He⁺ in a trap and in an electric field of 3, m = 1: finding a lower bound with a short, complete proof

An electron moves at distance r from a nucleus of charge 2 fixed at the origin. A harmonic trap of frequency 1.5 is centred on the origin. An electric field of 3 is parallel to z. E is the lowest level with angular momentum 1 about the z axis. In atomic units
  H = −∇²/2 + V, with V = −2/r + 3z + 9r²/8.
A large variational calculation gives a computed E, which guides the searches but is not used in the proofs. The task is to prove a lower bound without a basis set, and to find an upper bound.

The configurations are |z| ≤ r. The lowest state is unique and has no nodes beyond those that its symmetry forces, so it is χ times a function of r and z, where χ = x + iy. As ∇²χ = 0, ∇²(χf) = χΔf, where Δf = ∇²f + 2∇χ·∇f/χ. Then
  |∇r|² = 1, |∇z|² = 1, ∇r·∇z = z/r, Δr = 4/r, Δz = 0.

The local energy of φ = χ exp(−S) is
  W = Hφ/φ = V + ΔS/2 − |∇S|²/2.
For any state ψ of this form, integration by parts gives ⟨ψ|H − W|ψ⟩ = ∫|∇ψ − ψ∇φ/φ|²/2 ≥ 0, so E ≥ inf W (Barta's inequality). Here S must be finite inside the region. It may have cusps, but no kink across a surface, which would add a delta function to W. To be checked by hand, the proof must be short, so allow at most 20 terms in the numerator of W minus a constant, as one fraction in r and z. Limits are for ε → 0⁺. Proved bounds are rounded outwards.

A beam search adds simple terms to S one at a time, within that limit, with constants sized from the variational calculation. At each step it keeps up to three forms of S, judged by their gap to the computed E and the length of the numerator, and in all it tries about 100. The steps below retrace the start of the winning form, and show in hindsight that all but the last fall short of the final bound. Each new term is compared with others that are picked afterwards, from those that do clearly worse, or from the best few of those that are too long for the search.

Start with S = αr + βz, for which
  W = 2(α − 1)/r − α²/2 − β²/2 − αβz/r + 3z + 9r²/8.
A search over simple configurations finds a few that bound inf W from above.
  At r = 1.5, z = −1.5 (along −z), W is W₁ = −α²/2 + αβ − β²/2 + 4α/3 − 317/96.
  At r = 1, z = 1 (along +z), W is W₂ = −α²/2 − αβ − β²/2 + 2α + 17/8.
So inf W ≤ 3W₁/4 + W₂/4 = −α²/2 + αβ/2 − β²/2 + 3α/2 − 249/128 = −57/128 − (2α − β − 3)²/8 − 3(β − 1)²/8. Whatever the coefficients, that is at most −0.44.

Some candidates for a term γf, with all the coefficients optimized (computed):
  f | terms in the numerator | best γ | inf W
  z²/(1 + r)² | 28 | −0.73 | −0.26
  ln(3 + z²) | 15 | −0.60 | −0.34
  z/(1 + r) | 17 | no gain (meaning under about 1% of what is left to gain)
  ln(3 + r) | 10 | −14 | −0.23
  r² | 6 | 0.47 | −0.16
The winning form has f = r², for which Δf = 10, so that S = αr + βz + γr².
The winning form has two more terms, ln(1 + r − z) and rz, which raise inf W to about 0.378 (computed). But no short proof is found beyond this step, so stop here.
This step's optimum has α ≈ 1.14, β ≈ 1.50 and γ ≈ 0.467. To leave room to round the coefficients, aim for E ≥ −0.2. The best bound proved along the way is E ≥ 0.365, with S = r/5 + 2z + 71r²/100 + 9 ln(1 + r − z)/10, but its proof is not short enough to check by hand.

Round the coefficients to fractions one at a time, optimizing the rest again. Repeat with larger denominators, and keep the shortest proof found. With S = 13r/12 + 3z/2 + r²/2,
  ∂S/∂r = 13/12 + r
  ∂S/∂z = 3/2
  ΔS = 13/(3r) + 5
Multiply W + 0.2 by D = 1440r, which is positive, one part at a time:
  D(V + 0.2) = −2880 + 288r + 4320rz + 1620r³
  DΔS/2 = 3120 + 3600r
  D|∇S|²/2 = 5r(13 + 12r)² + 180z(13 + 12r) + 1620r
    = 2465r + 2340z + 1560r² + 2160rz + 720r³
  N = D(W + 0.2) = 240 + 1423r − 2340z − 1560r² + 2160rz + 900r³
Put z = r − 2rv, with r ≥ 0 and 0 ≤ v ≤ 1. Then
  N = 240 − 917r + 600r² + 4680rv + 900r³ − 4320r²v
    Its terms come closest to cancelling near r = 2.1, v = 1, so try simple squares, including some that are small there, and choose among them by linear programming:
    = v(2 − r)²(60 + 499r) + 223rv(9 − 4r)²/9 + 26(1 − v)(3 − 7r)² + 35r(1 − v)(2 − 5r)² + (1 − v)(6 + 35r + 26r² + 23r³) + 2r³ + 23r³v/9
In the final forms, every term is a product of squares and of factors that are nonnegative in the allowed ranges, so W ≥ −0.2 everywhere, and E ≥ −0.2.

For an upper bound, try ψ = χP exp(−S), with S = αr and P a polynomial. With the parameters optimized (computed), a constant polynomial gives 1.939. Add up to three more terms, one at a time, for as long as each closes at least 5% of the gap to the computed E and leaves the working short.
For the first of them, eight candidates are tried. The best, and a few of those that do clearly worse, would give:
  r³: 1.777
  z: 1.073
  r²: 1.753
  r²z: 1.645
Keep z.
The other seven are tried for the next term, and are listed in the same way:
  r²z: 1.005
  z²: 0.778
  rz²: 0.936
Keep z².
The other six are tried for the next term, and are listed in the same way:
  r: 0.769
  r²z: 0.764
  rz²: 0.694
  r²: 0.767
  rz: 0.724
Keep rz².

Take S = 7r/3 and P = 2 − 4z + 4z² − rz². By the variational principle E ≤ ⟨WP² + |∇P|²/2⟩/⟨P²⟩, where ⟨X⟩ is the mean of X with weight |χ|² exp(−2S). Here
  W = V + ΔS/2 − |∇S|²/2 = 8/(3r) − 49/18 + 3z + 9r²/8
  P² = 4 − 16z + 32z² − 4rz² − 32z³ + 8rz³ + 16z⁴ − 8rz⁴ + r²z⁴
  |∇P|²/2 = 8 − 32z + 8rz + 4z³/r + 32z² − 16rz² − 8z⁴/r + 2r²z² + 5z⁴/2
Averaged over directions with weight |χ|², z → 0, z² → r²/5, z³ → 0, z⁴ → 3r⁴/35 and z⁵ → 0. The radial integral has the weight r⁴, with r from 0 to ∞. Every integrand is then a polynomial times an exponential, and ∫rⁿ exp(−kr) = n!/kⁿ⁺¹.
With the exact means, ⟨P²⟩ ≈ 12.59 and ⟨WP² + |∇P|²/2⟩ ≈ 8.878, which proves E ≤ 0.706.

Together, −0.2 ≤ E ≤ 0.706, a window of 0.906.